Ground-state phase diagram of the hard-core lattice gas on the rectangular lattice

The infinite rectangular lattice consists of the integer points (x, y), with metric R² = x² + 2y². Each site has an occupation n = 0 or 1, and H = Σ V nᵢnⱼ − Σ μ nᵢ, counting each pair once, with couplings labelled by symmetry class. No two particles may form a pair of class 1, 2, 3 or 4.

class | R² | example | pairs per site
1 | 1 | (0,0) to (1,0) | 1
2 | 2 | (0,0) to (0,1) | 1
3 | 3 | (0,0) to (1,1) | 2
4 | 4 | (0,0) to (2,0) | 1
5 | 6 | (0,0) to (2,1) | 2
6 | 8 | (0,0) to (0,2) | 1

Bound the ground-state energy per site, E₀, for all real V₅, V₆ and μ.

With spatial averages θ = ⟨n⟩ and P = ⟨nᵢnⱼ⟩, the energy per site is E = −μθ + 2V₅P₅ + V₆P₆. An inequality that holds in every state of a small cluster can be averaged over all the cluster's symmetry images. That makes it a linear constraint on these moments in any configuration, periodic or not. Below, a, b, c, … are the values on a cluster's sites, in order, and brackets give the classes of their pairs.

On the pair a (0,0), b (0,2) [in class 6], L₁ = ⟨b(1−a)⟩ = θ − P₆ ≥ 0.
On the triangle a (0,0), b (2,1), c (0,2) [ab, bc in class 5; ac in 6], the integer N = a−b+c has ⟨N⟩ = θ and ⟨N²⟩ = 3θ − 4P₅ + 2P₆, so N(N−1) ≥ 0 gives L₂ = θ − 2P₅ + P₆ ≥ 0.
On a (0,0), b (1,0), c (2,0), d (0,1), e (1,1), f (2,1) [ab, ac, ad, ae, bc, bd, be, bf, ce, cf, de, df, ef excluded; af, cd in 5], N = a+b+c+d+e+f has ⟨N⟩ = 6θ and ⟨N²⟩ = 6θ + 4P₅, so (N−1)(N−2) ≥ 0 gives L₃ = 1 − 6θ + 2P₅ ≥ 0.

These, with the obvious P₅ ≥ 0 and P₆ ≥ 0, enclose a polytope with 5 vertices. As E is linear, its least value at a vertex bounds E₀ from below.

vertex | k with Lₖ = 0 | θ | P₅ | P₆ | E
I | 1, 2 | 0 | 0 | 0 | 0
II | 1, 2, 3 | 1/4 | 1/4 | 1/4 | (2V₅ + V₆ − μ)/4
III | 2, 3 | 1/5 | 1/10 | 0 | (V₅ − μ)/5
IV | 1, 3 | 1/6 | 0 | 1/6 | (V₆ − μ)/6
V | 3 | 1/6 | 0 | 0 | −μ/6

Periodic structures realize these:
I: the empty lattice.
II: particles only where x + 2y ≡ 0 mod 4 (4-site cell).
III: particles only where 2x − y ≡ 0 mod 5 (5-site cell).
IV: particles only where 2x + 3y ≡ 0 mod 6 (6-site cell).
V: particles only where 2x − y ≡ 0 mod 6 (6-site cell).

As all 5 are realized, the bound is always exact. A realized vertex is a ground state wherever no adjacent vertex (in brackets) is lower:
I: 2V₅ + V₆ ≥ μ (II), V₅ ≥ μ (III), V₆ ≥ μ (IV), μ ≤ 0 (V).
II: μ ≥ 2V₅ + V₆ (I), μ ≥ 6V₅ + 5V₆ (III), μ ≥ 6V₅ + V₆ (IV).
III: μ ≥ V₅ (I), 6V₅ + 5V₆ ≥ μ (II), μ ≥ 6V₅ (V).
IV: μ ≥ V₆ (I), 6V₅ + V₆ ≥ μ (II), V₆ ≤ 0 (V).
V: μ ≥ 0 (I), 6V₅ ≥ μ (III), V₆ ≥ 0 (IV).

The last table starts from the box in which each moment has its own range, and admits the Lₖ by cluster size. It counts the region's vertices and those that a structure realizes. The searches whose results were kept took under 0.01 s, with candidate clusters and inequalities already listed.

inequalities | vertices | realized | relative volume
none | 8 | 1 | 540
up to 2 sites | 6 | 1 | 270
up to 3 sites | 5 | 1 | 135
up to 6 sites | 5 | 5 | 1.00